Handy–Bessis bounds for a symmetric top in the potential −5 cos θ + 12 cos²θ + 5 cos⁶θ, with M = 1 and K = −2

A symmetric top, whose axis is at an angle θ to a field, has H = J² + V with V = −5 cos θ + 12 cos²θ + 5 cos⁶θ. Energies are in units of the rotational constant B, and leave out the constant (A − B)K². The angular momentum is M = 1 about the field and K = −2 about the axis, and J is not truncated. Bound the lowest level of this sector, E₀.

Bounds, including derived ones, are rounded outwards (lower ones down, upper ones up). Widths and widening factors come from the printed numbers.

Let z = cos θ, with a prime for d/dz. The lowest state has no node, so μₜ = ∫zᵗ Gψ dz, with G = (1 − z)^(3/2) (1 + z)^(1/2), are the moments of a positive measure. For a test function Gh, (H − E)Gh = GR with
  R = (z² − 1)h″ + (6z + 2)h′ + (5z⁶ + 12z² − 5z + 6 − E)h.
At E = E₀, ∫GRψ dz = 0. Taking h = zᵗ gives
  5μₜ₊₆ + 12μₜ₊₂ − 5μₜ₊₁ + [(t + 2)(t + 3) − E]μₜ + 2tμₜ₋₁ − t(t − 1)μₜ₋₂ = 0
With μ₀ = 1, in terms of E, μ₁, μ₂, μ₃, μ₄ and μ₅,
  μ₆ = −1.2 + 0.2E + μ₁ − 2.4μ₂
  μ₇ = −0.4 − 2.4μ₁ + 0.2Eμ₁ + μ₂ − 2.4μ₃
  μ₈ = 0.4 − 0.8μ₁ − 4μ₂ + 0.2Eμ₂ + μ₃ − 2.4μ₄
  μ₉ = 1.2μ₁ − 1.2μ₂ − 6μ₃ + 0.2Eμ₃ + μ₄ − 2.4μ₅

Their Hankel matrix must be positive, also when weighted by 1 − z². For instance,
  μ₄μ₆ − μ₅² = −1.2μ₄ + 0.2Eμ₄ + μ₁μ₄ − 2.4μ₂μ₄ − μ₅² ≥ 0
Where that fails, some h has R > 0, which the integral above forbids at E₀. At E = 7.3,
  h = z² + 100z + 130
  h′ = 2z + 100
  h″ = 2
  R = 5z⁸ + 500z⁷ + 650z⁶ + 12z⁴ + 1195z³ + 1072.7z² − 176z + 29
R is positive for −1 < z < 1, with minimum 22 at z ≈ 0.0731. As h > 0 too, the local energy E + R/h exceeds E, and E₀ > 7.3 (Barta).
At E = 8.56,
  h = −z⁴ − 100z³ − 70z² + 200z + 209.5
  h′ = −4z³ − 300z² − 140z + 200
  h″ = −12z² − 600z − 140
  R = −5z¹⁰ − 500z⁹ − 350z⁸ + 1000z⁷ + 1035.5z⁶ − 1195z⁵ − 373.44z⁴ + 598z³ + 125.2z² − 39.5z + 3.68
R is positive for −1 < z < 1, with minimum 1.5 at z ≈ 0.0973. Also h > 0, so E₀ > 8.56.
At E = 12,
  h = z² − 0.7z − 1.4
  h′ = 2z − 0.7
  h″ = 2
  R = 5z⁸ − 3.5z⁷ − 7z⁶ + 12z⁴ − 13.4z³ − 5.3z² + 11z + 5
R is positive for −1 < z < 1, with minimum 0.53 at z ≈ −0.514. Here h changes sign at z ≈ −0.884. Kept only where h < 0, so that hR < 0, the test function is a trial state of energy below E, so E₀ < 12.
At E = 8.75,
  h = z⁴ + 6z³ + 4.2z² − 11z − 11.25
  h′ = 4z³ + 18z² + 8.4z − 11
  h″ = 12z² + 36z + 8.4
  R = 5z¹⁰ + 30z⁹ + 21z⁸ − 55z⁷ − 44.25z⁶ + 67z⁵ + 53.65z⁴ − 17.5z³ − 8.75z² + 1.3z + 0.5375
R is positive for −1 < z < 1, with minimum 0.071 at z ≈ −0.269. Here h < 0, so the local energy E + R/h is below E, and E₀ < 8.75.
The table has the best bounds found as more moments are used, each with an exactly checked h. Diagonalization guides the search for E. The interval's width is relative to the first excitation energy in this sector, E₁ − E₀ ≈ 8.49.

moments up to | matrix size | E₀ | width | seconds
z⁶ | 4 | [5.4, 28.2] | 2.7 | 0.04
z⁸ | 5 | [7.7, 11.2] | 0.41 | 0.04
z¹⁰ | 6 | [8.59, 8.73] | 0.016 | 0.05
z¹² | 7 | [8.654, 8.677] | 0.0027 | 0.06
z¹⁴ | 8 | [8.6630, 8.6669] | 4.6×10⁻⁴ | 0.07
z¹⁶ | 9 | [8.665207, 8.66533] | 1.4×10⁻⁵ | 0.09
z²⁰ | 11 | [8.6652555, 8.6652570] | 1.8×10⁻⁷ | 0.1

With moments up to z¹⁰: leaving out the matrix weighted by 1 − z² widens the interval to [8.44, 8.74], by a factor of 2.1.

Perturbation theory about the free top multiplies its lowest state by 1 + h₁ + h₂ + …, with
  h₁ = (985z − 615z² + 25z³ − 45z⁴ + 12z⁵ − 50z⁶)/660
Its partial sums, of the terms as rounded, compare with the best bounds on E₀ as follows.

order | energy term | sum | (sum − nearer bound)/(E₁ − E₀)
0 and 1 | 358/33 ≈ 10.8485 | 10.8485 | 0.26
2 | ≈ −3.4777 | 7.3708 | −0.15
3 | ≈ 1.3428 | 8.7136 | 0.0057
4 | ≈ 0.6610 | 9.3746 | 0.084
5 | ≈ −1.1265 | 8.2481 | −0.049
6 | ≈ 0.0017 | 8.2498 | −0.049

Let E* be the lowest level for M = 2. With test functions (1 − z)² h,
  R = (z² − 1)h″ + (6z + 4)h′ + (5z⁶ + 12z² − 5z + 6 − E)h
  5μₜ₊₆ + 12μₜ₊₂ − 5μₜ₊₁ + [(t + 2)(t + 3) − E]μₜ + 4tμₜ₋₁ − t(t − 1)μₜ₋₂ = 0
  μ₆ = −1.2 + 0.2E + μ₁ − 2.4μ₂
  μ₇ = −0.8 − 2.4μ₁ + 0.2Eμ₁ + μ₂ − 2.4μ₃
  μ₈ = 0.4 − 1.6μ₁ − 4μ₂ + 0.2Eμ₂ + μ₃ − 2.4μ₄
At E = 11.53,
  h = −z⁴ − 2.7z³ + 0.5z² + 6.6z + 4.59
  h′ = −4z³ − 8.1z² + z + 6.6
  h″ = −12z² − 16.2z + 1
  R = −5z¹⁰ − 13.5z⁹ + 2.5z⁸ + 33z⁷ + 10.95z⁶ − 27.4z⁵ − 10.97z⁴ + 10.831z³ + 5.915z² + 0.352z + 0.0173
R is positive for −1 < z < 1, with minimum 0.012 at z ≈ −0.0328. Also h > 0, so E* > 11.53.
At E = 11.62,
  h = z⁴ + 2.6z³ − 0.24z² − 5.66z − 3.96
  h′ = 4z³ + 7.8z² − 0.48z − 5.66
  h″ = 12z² + 15.6z − 0.48
  R = 5z¹⁰ + 13z⁹ − 1.2z⁸ − 28.3z⁷ − 7.8z⁶ + 26.2z⁵ + 14.5z⁴ − 2.932z³ − 2.0312z² + 0.1292z + 0.0952
R is positive for −1 < z < 1, with minimum 0.0067 at z ≈ −0.308. Here h < 0, so the local energy E + R/h is below E, and E* < 11.62.
Moments up to z²⁰ put E* in [11.58787275, 11.58787344], and E* − E₀ in [2.92261575, 2.92261794].